Tangent bounds for a 2D quantum dot with 6 spin-polarized electrons at coupling 2

In the 2D continuum and in oscillator units, 6 spin-polarized electrons have H = Σ (pᵢ² + rᵢ²)/2 + Σ 2/rᵢⱼ, with 15 pairs. Bound the lowest energy E.

Final and intermediate bounds are rounded outwards (lower ones down, upper ones up), with their coefficients rounded in the safe direction. Gaps come from the printed bounds.

1. No repulsion. The shells hold 1, 2, 3, with eight quanta in all, so E ≥ 8 + 6 = 14.

2. One tangent. 1/r is convex in r², so 1/r ≥ 3/(2d) − r²/(2d³) for any d > 0, which leaves a solvable oscillator. The sum of rᵢⱼ² is the particle number times the sum of squared distances from the centre of mass, so only the relative modes soften, to a frequency Ω. Here Ω² = 1 − 12/d³ and the constant is 45/d. Filling shells, the relative modes give at least 13Ω. At and near the optimized d:
d = 2.5: Ω = √(1 − 12/2.5³) ≥ 0.4816 and E ≥ 1 + 13·0.4816 + 45/2.5 ≥ 25.260
d = 2.8: Ω = √(1 − 12/2.8³) ≥ 0.6733 and E ≥ 1 + 13·0.6733 + 45/2.8 ≥ 25.824
d = 3.5: Ω = √(1 − 12/3.5³) ≥ 0.8485 and E ≥ 1 + 13·0.8485 + 45/3.5 ≥ 24.887

3. A determinant. Fill the unit oscillator's orbitals, labelled by right and left circular quanta: (0,0) (1,0) (0,1) (2,0) (1,1) (0,2) for all spins parallel. The pair distribution follows from the form factors ⟨a|e^(ik·r)|b⟩, quoted without e^(−x/2), where x = k²/2. Each mode contributes the Laguerre polynomial Lₙ(y) on the diagonal, and the squared modulus (m!/n!)y^(n−m)[Lₘ^(n−m)(y)]² between m < n quanta, with y = x/2.
The diagonal form factors sum to 6 − 4x + x²/2, whose square is 36 − 48x + 22x² − 4x³ + x⁴/4.
Exchange removes the sum of all squared moduli, 6 + 4x² − x³ + x⁴/4.
Halving the rest, Σ⟨e^(ik·rᵢⱼ)⟩ = (15 − 24x + 9x² − 3x³/2)e^(−x). By Fourier transformation, xʲe^(−x) adds to ⟨rˢ⟩ the Gaussian's value times (−s/2)(1 − s/2)…(j − 1 − s/2).
In Σ⟨1/rᵢⱼ⟩ the powers of x count as 1, 1/2, 3/4, 15/8 times √(π/2), which gives (15 − 12 + 27/4 − 45/16)·√(π/2) ≤ 8.6949.
No particle can lose a quantum, so the centre of mass is in its ground state, and the relative motion has the oscillator energy 8 + 5 = 13, half of it kinetic.

4. The upper bound. Stretching only the relative coordinates by t gives ⟨H⟩ ≤ 1 + 13/(2t²) + 13t²/2 + 17.390/t. At t = 1.28, E ≤ 29.203.

Result: 25.824 ≤ E ≤ 29.203. The gap is 22.2% of the trial energy's rise above step 1, 15.203. The trial state's pairs have an rms distance of 1.28·√(6·13/15) ≈ 2.92 and a mean 1/r of 0.453, where step 2's tangent at d = 2.8 credits them with 0.342.

The single tangent and the same determinant at other couplings, with gaps relative to the upper bound's rise above 14:
Coupling 0.4: 16.5677 ≤ 1 + 13·√(1 − 2.4/2.4³) + 9/2.4 ≤ E ≤ 1 + (13/2)(1.06² + 1/1.06²) + 3.47796/1.06 ≤ 17.3695, a gap of 23.8%
Coupling 1.2: 21.373 ≤ 1 + 13·√(1 − 7.2/2.6³) + 27/2.6 ≤ E ≤ 1 + (13/2)(1.18² + 1/1.18²) + 10.43388/1.18 ≤ 23.562, a gap of 22.9%
Coupling 3: 31.005 ≤ 1 + 13·√(1 − 18/3³) + 67.5/3 ≤ E ≤ 1 + (13/2)(1.4² + 1/1.4²) + 26.0847/1.4 ≤ 35.689, a gap of 21.6%
Coupling 5: 40.427 ≤ 1 + 13·√(1 − 30/3.36³) + 112.5/3.36 ≤ E ≤ 1 + (13/2)(1.6² + 1/1.6²) + 43.4745/1.6 ≤ 47.351, a gap of 20.8%
Coupling 10: 60.60 ≤ 1 + 13·√(1 − 60/4.05³) + 225/4.05 ≤ E ≤ 1 + (13/2)(1.93² + 1/1.93²) + 86.949/1.93 ≤ 72.01, a gap of 19.7%

Second case. 6 spin-polarized electrons have H = Σ (pᵢ² + rᵢ²)/2 + Σ 1/(4rᵢⱼ), with 15 pairs.

1. No repulsion. As in the last case.

2. One tangent. Here Ω² = 1 − 1.5/d³ and the constant is 5.625/d. Filling shells, the relative modes give at least 13Ω. At and near the optimized d:
d = 2.1: Ω = √(1 − 1.5/2.1³) ≥ 0.9154 and E ≥ 1 + 13·0.9154 + 5.625/2.1 ≥ 15.5787
d = 2.35: Ω = √(1 − 1.5/2.35³) ≥ 0.9404 and E ≥ 1 + 13·0.9404 + 5.625/2.35 ≥ 15.6188
d = 2.9: Ω = √(1 − 1.5/2.9³) ≥ 0.9687 and E ≥ 1 + 13·0.9687 + 5.625/2.9 ≥ 15.5327

3. A determinant. As in the last case.

4. The upper bound. Stretching only the relative coordinates by t gives ⟨H⟩ ≤ 1 + 13/(2t²) + 13t²/2 + 2.1738/t. At t = 1.04, E ≤ 16.1303.

Result: 15.6188 ≤ E ≤ 16.1303. The gap is 24.0% of the trial energy's rise above step 1, 2.1303. The trial state's pairs have an rms distance of 1.04·√(6·13/15) ≈ 2.37 and a mean 1/r of 0.557, where step 2's tangent at d = 2.35 credits them with 0.422.

The single tangent and the same determinant at other couplings, with gaps relative to the upper bound's rise above 14:
Coupling 0.05: 14.32786 ≤ 1 + 13·√(1 − 0.3/2.3³) + 1.125/2.3 ≤ E ≤ 1 + (13/2)(1.01² + 1/1.01²) + 0.434745/1.01 ≤ 14.43302, a gap of 24.3%
Coupling 0.15: 14.9773 ≤ 1 + 13·√(1 − 0.9/2.3³) + 3.375/2.3 ≤ E ≤ 1 + (13/2)(1.025² + 1/1.025²) + 1.304235/1.025 ≤ 15.2883, a gap of 24.1%
Coupling 0.375: 16.4107 ≤ 1 + 13·√(1 − 2.25/2.4³) + 8.4375/2.4 ≤ E ≤ 1 + (13/2)(1.06² + 1/1.06²) + 3.2605875/1.06 ≤ 17.1645, a gap of 23.8%
Coupling 0.625: 17.960 ≤ 1 + 13·√(1 − 3.75/2.45³) + 14.0625/2.45 ≤ E ≤ 1 + (13/2)(1.1² + 1/1.1²) + 5.4343125/1.1 ≤ 19.178, a gap of 23.5%
Coupling 1.25: 21.660 ≤ 1 + 13·√(1 − 7.5/2.6³) + 28.125/2.6 ≤ E ≤ 1 + (13/2)(1.19² + 1/1.19²) + 10.868625/1.19 ≤ 23.929, a gap of 22.9%